Temple and Schur bounds for Fe₄ as a sulfide-bridged cubane

Site 1 is Fe²⁺ (s = 2); sites 2, 3, 4 are Fe³⁺ (s = 5/2). H = Σ J Sᵢ·Sⱼ over 6 bonds (model values, cm⁻¹):
J = 280 on 2–3
J = 250 on 2–4
J = 200 on 1–3, 1–4, 3–4
J = 150 on 1–2
Bound E(S), the lowest energy of total spin S, and find the ground state's spin.

Bounds are rounded outwards (lower ones down, upper ones up), and the squared elements w and the terms of Schur's sum are rounded up. Errors and differences come from the printed numbers.

With S(…) summing spins, H is H₀ = 200 S₃·S₄ + 250 S₂·S(3,4) + 200 S₁·S(2,3,4) plus V = −50 S₁·S₂ + 30 S₂·S₃. If S(3,4) and S(2,3,4) have spins a and b, H₀ has Kambe's levels ε = −25 a(a+1) + 25 b(b+1) + 100 S(S+1) − 3443.75. Piece by piece,
  −50 S₁·S₂ ≥ −50×2×(5/2) = −250
  30 S₂·S₃ ≥ −30×(5/2)×(5/2 + 1) = −262.5
So V ≥ −250 − 262.5 = −512.5.

By Weyl, a sector's nth level is at least its nth ε − 512.5; ρ is this bound for n = 2. Its first Kambe state has ⟨H⟩ = η ≥ E, where each bond of V adds J × projection factors × the dot product of the groups it joins. V's squared elements w to other states follow from 6j symbols, and only nonzero ones are listed. Temple gives E ≥ η − Σw/(ρ − η) if η < ρ. The Schur complement gives E ≥ L if L < ρ and Σ w/(ε − 512.5 − L) ≤ η − L.

S = 1/2, 10 multiplets: (a, b) = (5, 5/2) at ε = −3900, (4, 3/2) at −3775, (4, 5/2) at −3650, (3, 3/2) at −3575, …
  η = −3900 − 50×(−5/7)×(−7) + 30×(1/2)×(−15) = −4375, and ρ = −4287.5.
  To (4, 5/2) at −3650: w = 30²×275/144 < 1719
  Temple: E ≥ −4375 − 1719/87.5 ≥ −4394.65.
  Schur: L = −4382.81 works, as 1719/220.31 ≤ 7.803 ≤ 7.81.

S = 3/2, 17 multiplets: (a, b) = (5, 5/2) at ε = −3600, (4, 3/2) at −3475, (5, 7/2) at −3425, (3, 1/2) at −3350, …
  η = −3600 − 50×(−5/7)×(−11/2) + 30×(1/2)×(−15) = −28150/7, between −4021.429 and −4021.428, and ρ = −3987.5.
  To (5, 7/2) at −3425: w = 50²×180/49 < 9184
  To (4, 5/2) at −3350: w = 30²×275/144 < 1719
  Temple: E ≥ −4021.429 − 10903/33.928 ≥ −4342.79, worse than Weyl's −4112.5.
  Schur: L = −4089.45 works, as 9184/151.95 + 1719/226.95 ≤ 60.441 + 7.575 = 68.016 ≤ 68.021.

Diagonalization certifies −4378.4699 ≤ E(1/2) ≤ −4378.4698. Errors from that upper end, relative to η − E ≈ −4375 + 4378.4698 = 3.4698, with Schur and Ritz keeping the lowest Kambe states exactly:
  Weyl: ≥ −4412.5 (981%)
  Temple: ≥ −4394.65 (466%)
  1 state: ≥ −4382.81 (125%), ≤ −4375 (100%)
  2 states: ≥ −4383.83 (154%), ≤ −4375.00 (100%)
  3 states: ≥ −4378.527 (1.6%), ≤ −4378.422 (1.4%)
  5 states: ≥ −4378.4705 (0.020%), ≤ −4378.4693 (0.014%)
Schur's bound holds at every size, but need not rise with it.
Second-order perturbation theory, −4375 − 1719/250 ≈ −4381.88, is too low by 98.3% of η − E.

For other spins Weyl gives E(5/2) ≥ −3612.5 from (5, 5/2), E(7/2) ≥ −2912.5 from (5, 5/2), E(9/2) ≥ −2012.5 from (5, 5/2), and no less for the rest. So S = 1/2 is lowest, by between −4089.45 + 4378.4698 = 289.0198 and −4021.428 + 4378.4699 = 357.0419 cm⁻¹.